Anticommuting sets for a compass model on an infinite decorated chain of three sites per cell

Each site has a spin ½ with Pauli matrices X, Y, Z, and a string is a product of these. H is the sum of h over all shifts of the site numbers by multiples of 3. Enclose the ground-state energy per cell, e₀, for
  (a) h = 2Z₁Z₂ + Y₁Y₃ + 2X₂X₅ + X₃X₄ + Z₃Z₆
  (b) h = Z₁Z₂ + Y₁Y₃ + X₂X₅ + X₃X₄ + Z₃Z₆
  (c) h = −X₁X₂ − 3Y₁Y₃ − 2Z₂Z₅ − Z₃Z₄ − X₃X₆

Bounds are rounded outwards (lower ones down, upper ones up). Percentages come from the rounded numbers as printed.

(a) Giving each term its own lowest eigenvalue, e₀ ≥ −7. After averaging the state over shifts, a string and its shifts have the same mean. These terms anticommute:
  Z₁Z₂ with Y₁Y₃, X₂X₅
  Y₁Y₃ with X₃X₄, Z₃Z₆
  X₂X₅ with Z₄Z₅
  X₃X₄ with Z₃Z₆, Z₄Z₅, Y₄Y₆
  Z₃Z₆ with Y₄Y₆, X₆X₇
A sum Σ aP of mutually anticommuting strings squares to Σ a², so it is at least −√(Σ a²). Splitting the terms into such groups,
  2Z₁Z₂ + 2X₂X₅ ≥ −√(4 + 4) = −2√2
  Y₁Y₃ + X₃X₄ + Z₃Z₆ ≥ −√(1 + 1 + 1) = −√3
and e₀ ≥ −2√2 − √3 ≥ −4.5605.

Putting a = ⟨P⟩ gives Σ⟨P⟩² ≤ 1 on any such set. These inequalities can be added with weights, even where the sets overlap. The weighted sets
  7 × {Z₁Z₂, X₂X₅}
  4 × {Y₁Y₃, X₃X₄, Z₃Z₆}
  1 × {X₃X₄, Z₄Z₅, Y₄Y₆}
add up to 8⟨Z₁Z₂⟩² + 5⟨Y₁Y₃⟩² + 7⟨X₂X₅⟩² + 5⟨X₃X₄⟩² + 4⟨Z₃Z₆⟩² ≤ 12. By Cauchy–Schwarz, with each squared coupling divided by its coefficient in that sum,
  ⟨h⟩² ≤ 12·(4/8 + 1/5 + 4/7 + 1/5 + 1/4) = 723/35,
so e₀ ≥ −4.5451.

For an upper bound, take these blocks side by side (unnormalized, with Z = 1 on ↑), repeated every six sites:
  3|↑↑↑⟩ + 5|↑↑↓⟩ + 5|↑↓↑⟩ + 3|↑↓↓⟩ − 2|↓↑↑⟩ − 3|↓↑↓⟩ − 3|↓↓↑⟩ − 2|↓↓↓⟩ on sites 2, 4 and 5, with ⟨X₂⟩ = −42/47, ⟨Z₂⟩ = 21/47, ⟨X₄⟩ = ⟨X₅⟩ = 42/47, ⟨Y₄⟩ = 0, ⟨X₂X₅⟩ = −38/47, ⟨Z₄Z₅⟩ = −21/47
  |↑↑↑⟩ − |↑↓↑⟩ + 6|↑↓↓⟩ − |↓↑↓⟩ on sites 6, 7 and 9, with ⟨Y₆⟩ = 0, ⟨Z₆⟩ = 37/39, ⟨Z₇⟩ = ⟨Z₉⟩ = −35/39, ⟨X₉⟩ = ⟨X₆X₇⟩ = ⟨Y₇Y₉⟩ = −4/13, ⟨Z₆Z₉⟩ = −11/13
A term's mean is the product of its parts' means in the blocks. The terms of h and of its shift by 3 give e₀ ≤ [2·(−35/39)·(21/47) − 4/13 + 2·(−38/47) + (−4/13)·(42/47) + (−35/39)·(37/39) + 2·(−21/47) + 2·(42/47)·(−42/47) − 4/13 − 11/13]/2 ≤ −3.7488.

Hence −4.5451 ≤ e₀ ≤ −3.7488, a gap of 21% of the trial energy's depth below the spectrum's mean (at 0). A ring of 12 sites gives −4.010 (uncertified).

(b) Term by term, e₀ ≥ −5. Grouping the terms,
  Z₁Z₂ + X₂X₅ ≥ −√(1 + 1) = −√2
  Y₁Y₃ + X₃X₄ + Z₃Z₆ ≥ −√(1 + 1 + 1) = −√3
and e₀ ≥ −√2 − √3 ≥ −3.1463.

The weighted sets
  5 × {Z₁Z₂, X₂X₅}
  6 × {Y₁Y₃, X₃X₄, Z₃Z₆}
  1 × {X₃X₄, Z₄Z₅, Y₄Y₆}
add up to 6⟨Z₁Z₂⟩² + 7⟨Y₁Y₃⟩² + 5⟨X₂X₅⟩² + 7⟨X₃X₄⟩² + 6⟨Z₃Z₆⟩² ≤ 12. By Cauchy–Schwarz,
  ⟨h⟩² ≤ 12·(1/6 + 1/7 + 1/5 + 1/7 + 1/6) = 344/35,
so e₀ ≥ −3.1351.

For an upper bound, take these blocks side by side, repeated every six sites:
  2|↑↑↑⟩ + |↑↑↓⟩ − 3|↑↓↑⟩ − |↑↓↓⟩ − 3|↓↑↑⟩ + 2|↓↓↑⟩ on sites 1, 2 and 3, with ⟨X₁⟩ = −6/7, ⟨X₂⟩ = −13/14, ⟨X₃⟩ = 5/14, ⟨Z₃⟩ = 6/7, ⟨Y₁Y₃⟩ = ⟨Z₁Z₂⟩ = −5/14
  2|↑↑↓⟩ + 3|↑↓↓⟩ − |↓↑↑⟩ − 3|↓↑↓⟩ − |↓↓↑⟩ − 2|↓↓↓⟩ on sites 4, 5 and 6, with ⟨X₄⟩ = ⟨Z₆⟩ = −6/7, ⟨X₅⟩ = 13/14, ⟨X₆⟩ = 5/14, ⟨Y₄Y₆⟩ = ⟨Z₄Z₅⟩ = −5/14
The terms of h and of its shift by 3 give e₀ ≤ [−5/14 − 5/14 + (−13/14)·(13/14) + (5/14)·(−6/7) + (6/7)·(−6/7) − 5/14 − 5/14 + (13/14)·(−13/14) + (5/14)·(−6/7) + (−6/7)·(6/7)]/2 = −513/196 ≤ −2.6173.

Hence −3.1351 ≤ e₀ ≤ −2.6173, a gap of 20% of the trial energy's depth below the spectrum's mean (at 0). A ring of 12 sites gives −2.750.

(c) Term by term, e₀ ≥ −8. These terms anticommute:
  X₁X₂ with Y₁Y₃, Z₂Z₅
  Y₁Y₃ with Z₃Z₄, X₃X₆
  Z₂Z₅ with X₄X₅
  Z₃Z₄ with X₃X₆, X₄X₅, Y₄Y₆
  X₃X₆ with Y₄Y₆, Z₆Z₇
Grouping the terms,
  −X₁X₂ − 2Z₂Z₅ ≥ −√(1 + 4) = −√5
  −3Y₁Y₃ − Z₃Z₄ − X₃X₆ ≥ −√(9 + 1 + 1) = −√11
and e₀ ≥ −√5 − √11 ≥ −5.5527.

The weighted sets
  3 × {X₁X₂, Z₂Z₅}
  4 × {Y₁Y₃, Z₃Z₄, X₃X₆}
  1 × {Z₃Z₄, X₄X₅, Y₄Y₆}
add up to 4⟨X₁X₂⟩² + 5⟨Y₁Y₃⟩² + 3⟨Z₂Z₅⟩² + 5⟨Z₃Z₄⟩² + 4⟨X₃X₆⟩² ≤ 8. By Cauchy–Schwarz,
  ⟨h⟩² ≤ 8·(1/4 + 9/5 + 4/3 + 1/5 + 1/4) = 92/3,
so e₀ ≥ −2√69/3 ≥ −5.5378.

For an upper bound, start from the uniform mixture with Y₁Y₃ = Z₂Z₅ = 1, repeated every three sites. With c = cos θ and s = sin θ, U = exp(iθG/2) has U†PU = cP + i·sPG if P anticommutes with G. Apply U, with all its repeats, for
  G = Z₁X₂Y₃, c₁ = 40/41, s₁ = 9/41
Only products of the fixed strings have nonzero means in the starting state, so ⟨X₁X₂⟩ = s₁ = 9/41, ⟨Y₁Y₃⟩ = c₁ = 40/41, ⟨Z₂Z₅⟩ = c₁² = 1600/1681, ⟨Z₃Z₄⟩ = ⟨X₃X₆⟩ = 0. This gives ⟨h⟩ = −9/41 − 3·(40/41) − 2·(1600/1681) = −8489/1681 ≤ −5.0499.

Hence −5.5378 ≤ e₀ ≤ −5.0499, a gap of 9.7% of the trial energy's depth below the spectrum's mean (at 0). A ring of 12 sites gives −5.246.